Sharing the field among bonds: the XYZ model in a field on a graph of six sites and six bonds

Each site has a spin ½ with Pauli matrices X, Y, Z, and a string is a product of these. Enclose the lowest eigenvalue E₀ of
  (a) H = −7X₁X₂ + Y₁Y₂ + 2Z₁Z₂ − 18X₂X₃ − 2Y₂Y₃ − 7X₂X₄ + Y₂Y₄ + 2Z₂Z₄ − 7X₂X₅ + Y₂Y₅ + 2Z₂Z₅ − 7X₂X₆ + Y₂Y₆ + 2Z₂Z₆ − 9X₅X₆ − Y₅Y₆ − 3Z₁ − 18Z₂ − 6Z₃ − 3Z₄ − 6Z₅ − 6Z₆
  (b) H = −2X₁X₂ + Y₁Y₂ + 2Z₁Z₂ − 2X₂X₃ + Y₂Y₃ + 2Z₂Z₃ − 2X₂X₄ + Y₂Y₄ + 2Z₂Z₄ − 5X₂X₅ − 2Y₂Y₅ − Z₂Z₅ − 5X₂X₆ − 2Y₂Y₆ − Z₂Z₆ − 6X₅X₆ + 2Z₅Z₆ − 2Z₁ − 10Z₂ − 2Z₃ − 2Z₄ − 6Z₅ − 6Z₆
  (c) H = −2X₁X₂ − 2Y₁Y₂ + Z₁Z₂ − 2X₂X₃ − 2Y₂Y₃ + Z₂Z₃ − 2X₂X₄ − 2Y₂Y₄ + Z₂Z₄ − 3X₂X₅ − Y₂Y₅ + Z₂Z₅ − 3X₂X₆ − Y₂Y₆ + Z₂Z₆ − 3X₅X₆ − 2Y₅Y₆ − 6Z₁ − 6Z₂ − 6Z₃ − 6Z₄ − 6Z₅ − 6Z₆
  (d) H = −4X₁X₂ − Y₁Y₂ − Z₁Z₂ − 4X₂X₃ − Y₂Y₃ − Z₂Z₃ − 4X₂X₄ − Y₂Y₄ − Z₂Z₄ − 4X₂X₅ − Y₂Y₅ − 4X₂X₆ − Y₂Y₆ − 2X₅X₆ − Y₅Y₆ + 2Z₅Z₆ − 6Z₁ − 6Z₂ − 6Z₃ − 6Z₄ − 6Z₅ − 6Z₆

Bounds are rounded outwards (lower ones down, upper ones up). Percentages come from the rounded numbers as printed.

(a) Giving each term its own lowest eigenvalue, E₀ ≥ −112. On one bond, ZZ = q = ±1 is conserved, so YY = −qXX and the second Z is q times the first. That leaves two anticommuting strings, so xXX + yYY + zZZ with fields −b and −b′ has the lowest level qz − √((x − qy)² + (b + qb′)²), listed below for q = 1 and then −1. Each site's field may be divided among its bonds so as to raise the total. Split H into the left sides of
  −7X₁X₂ + Y₁Y₂ + 2Z₁Z₂ − 3Z₁ − 3Z₂ ≥ min(2 − √(8² + 6²), −2 − √(6² + 0²)) = −8
  −18X₂X₃ − 2Y₂Y₃ − 6Z₂ − 6Z₃ ≥ min(−√(16² + 12²), −√(20² + 0²)) = −20
  −7X₂X₄ + Y₂Y₄ + 2Z₂Z₄ − 3Z₂ − 3Z₄ ≥ −8
  −7X₂X₅ + Y₂Y₅ + 2Z₂Z₅ − 3Z₂ − 3Z₅ ≥ −8
  −7X₂X₆ + Y₂Y₆ + 2Z₂Z₆ − 3Z₂ − 3Z₆ ≥ −8
  −9X₅X₆ − Y₅Y₆ − 3Z₅ − 3Z₆ ≥ min(−√(8² + 6²), −√(10² + 0²)) = −10
So E₀ ≥ −62.

Both values of q tie on every bond, as these fields are tuned to make a product state exact. With ⟨Z⟩ = 1/3 and ⟨X⟩ = 2√2/3 on every site, ⟨H⟩ = −55·(8/9) + 8·(1/9) − 42·(1/3) = −62. The bounds meet, so E₀ = −62.

(b) Term by term, E₀ ≥ −67. Split H into the left sides of
  −2X₁X₂ + Y₁Y₂ + 2Z₁Z₂ − 2Z₁ − 2Z₂ ≥ min(2 − √(3² + 4²), −2 − √(1² + 0²)) = −3
  −2X₂X₃ + Y₂Y₃ + 2Z₂Z₃ − 2Z₂ − 2Z₃ ≥ −3
  −2X₂X₄ + Y₂Y₄ + 2Z₂Z₄ − 2Z₂ − 2Z₄ ≥ −3
  −5X₂X₅ − 2Y₂Y₅ − Z₂Z₅ − 2Z₂ − 2Z₅ ≥ min(−1 − √(3² + 4²), 1 − √(7² + 0²)) = −6
  −5X₂X₆ − 2Y₂Y₆ − Z₂Z₆ − 2Z₂ − 2Z₆ ≥ −6
  −6X₅X₆ + 2Z₅Z₆ − 4Z₅ − 4Z₆ ≥ min(2 − √(6² + 8²), −2 − √(6² + 0²)) = −8
So E₀ ≥ −29.

With ⟨Z⟩ = 1/2 and ⟨X⟩ = √3/2 on every site, ⟨H⟩ = −22·(3/4) + 6·(1/4) − 28·(1/2) = −29. The bounds meet, so E₀ = −29.

(c) Term by term, E₀ ≥ −66. Split H into the left sides of
  −2X₁X₂ − 2Y₁Y₂ + Z₁Z₂ − 6Z₁ − (3/2)Z₂ ≥ min(1 − √(0² + (15/2)²), −1 − √(4² + (9/2)²)) = −1 − √145/2
  −2X₂X₃ − 2Y₂Y₃ + Z₂Z₃ − (3/2)Z₂ − 6Z₃ ≥ −1 − √145/2
  −2X₂X₄ − 2Y₂Y₄ + Z₂Z₄ − (3/2)Z₂ − 6Z₄ ≥ −1 − √145/2
  −3X₂X₅ − Y₂Y₅ + Z₂Z₅ − 3Z₅ ≥ min(1 − √(2² + 3²), −1 − √(4² + 3²)) = −6
  −3X₂X₆ − Y₂Y₆ + Z₂Z₆ − (3/2)Z₂ − 4Z₆ ≥ min(1 − √(2² + (11/2)²), −1 − √(4² + (5/2)²)) = −1 − √89/2
  −3X₅X₆ − 2Y₅Y₆ − 3Z₅ − 2Z₆ ≥ min(−√(1² + 5²), −√(5² + 1²)) = −√26
So E₀ ≥ −10 − √26 − √89/2 − 3√145/2 ≥ −37.8785.

For an upper bound, take these blocks side by side (unnormalized, with Z = 1 on ↑):
  6|↑⟩ + |↓⟩ on site 1, with ⟨X₁⟩ = 12/37, ⟨Y₁⟩ = 0, ⟨Z₁⟩ = 35/37
  5|↑↑↑⟩ + 4|↑↑↓⟩ + 4|↑↓↑⟩ + |↑↓↓⟩ + 7|↓↑↑⟩ + |↓↑↓⟩ + |↓↓↑⟩ + |↓↓↓⟩ on sites 2, 5 and 6, with ⟨X₂⟩ = 4/5, ⟨Y₂⟩ = 0, ⟨Z₂⟩ = 3/55, ⟨Z₅⟩ = ⟨Z₆⟩ = 36/55, ⟨X₂X₅⟩ = ⟨X₂X₆⟩ = 38/55, ⟨Y₂Y₅⟩ = ⟨Y₂Y₆⟩ = 4/11, ⟨Z₂Z₅⟩ = ⟨Z₂Z₆⟩ = −12/55, ⟨X₅X₆⟩ = 29/55, ⟨Y₅Y₆⟩ = 1/11
  6|↑⟩ + |↓⟩ on site 3, with ⟨X₃⟩ = 12/37, ⟨Y₃⟩ = 0, ⟨Z₃⟩ = 35/37
  6|↑⟩ + |↓⟩ on site 4, with ⟨X₄⟩ = 12/37, ⟨Y₄⟩ = 0, ⟨Z₄⟩ = 35/37
A term's mean is the product of its parts' means in the blocks. This gives ⟨H⟩ = −2·(12/37)·(4/5) + (35/37)·(3/55) − 2·(4/5)·(12/37) + (3/55)·(35/37) − 2·(4/5)·(12/37) + (3/55)·(35/37) − 3·(38/55) − 4/11 − 12/55 − 3·(38/55) − 4/11 − 12/55 − 3·(29/55) − 2·(1/11) − 6·(35/37) − 6·(3/55) − 6·(35/37) − 6·(35/37) − 6·(36/55) − 6·(36/55) ≤ −33.6835.

Hence −37.8785 ≤ E₀ ≤ −33.6835, a gap of 12% of the trial energy's depth below the spectrum's mean (at 0). Numerically (uncertified) E₀ ≈ −35.8183, so the upper bound has 51% of the slack.

(d) Term by term, E₀ ≥ −69. Split H into the left sides of
  −4X₁X₂ − Y₁Y₂ − Z₁Z₂ − 6Z₁ ≥ min(−1 − √(3² + 6²), 1 − √(5² + 6²)) = −1 − 3√5
  −4X₂X₃ − Y₂Y₃ − Z₂Z₃ + (1/2)Z₂ − 6Z₃ ≥ min(−1 − √(3² + (11/2)²), 1 − √(5² + (13/2)²)) = −1 − √157/2
  −4X₂X₄ − Y₂Y₄ − Z₂Z₄ − 6Z₄ ≥ −1 − 3√5
  −4X₂X₅ − Y₂Y₅ − (7/2)Z₂ − (5/2)Z₅ ≥ min(−√(3² + 6²), −√(5² + 1²)) = −3√5
  −4X₂X₆ − Y₂Y₆ − 3Z₂ − (5/2)Z₆ ≥ min(−√(3² + (11/2)²), −√(5² + (1/2)²)) = −√157/2
  −2X₅X₆ − Y₅Y₆ + 2Z₅Z₆ − (7/2)Z₅ − (7/2)Z₆ ≥ min(2 − √(1² + 7²), −2 − √(3² + 0²)) = 2 − 5√2
So E₀ ≥ −1 − 5√2 − 9√5 − √157 ≥ −40.7257.

For an upper bound, take these blocks side by side:
  7|↑↑⟩ + 3|↑↓⟩ + |↓↑⟩ + |↓↓⟩ on sites 1 and 2, with ⟨Z₁⟩ = 14/15, ⟨X₂⟩ = 11/15, ⟨Y₂⟩ = 0, ⟨Z₂⟩ = ⟨Z₁Z₂⟩ = 2/3, ⟨X₁X₂⟩ = 1/3, ⟨Y₁Y₂⟩ = −2/15
  4|↑⟩ + |↓⟩ on site 3, with ⟨X₃⟩ = 8/17, ⟨Y₃⟩ = 0, ⟨Z₃⟩ = 15/17
  4|↑⟩ + |↓⟩ on site 4, with ⟨X₄⟩ = 8/17, ⟨Y₄⟩ = 0, ⟨Z₄⟩ = 15/17
  7|↑↑⟩ + 3|↑↓⟩ + 3|↓↑⟩ + |↓↓⟩ on sites 5 and 6, with ⟨X₅⟩ = ⟨Z₅⟩ = ⟨X₆⟩ = ⟨Z₆⟩ = 12/17, ⟨Y₅⟩ = ⟨Y₆⟩ = 0, ⟨X₅X₆⟩ = ⟨Z₅Z₆⟩ = 8/17, ⟨Y₅Y₆⟩ = 1/17
This gives ⟨H⟩ = −4·(1/3) + 2/15 − 2/3 − 4·(11/15)·(8/17) − (2/3)·(15/17) − 4·(11/15)·(8/17) − (2/3)·(15/17) − 4·(11/15)·(12/17) − 4·(11/15)·(12/17) − 2·(8/17) − 1/17 + 2·(8/17) − 6·(14/15) − 6·(2/3) − 6·(15/17) − 6·(15/17) − 6·(12/17) − 6·(12/17) = −9859/255 ≤ −38.6627.

Hence −40.7257 ≤ E₀ ≤ −38.6627, a gap of 5.3% of the trial energy's depth below the spectrum's mean (at 0). Numerically E₀ ≈ −39.5442, so the lower bound has 57% of the slack.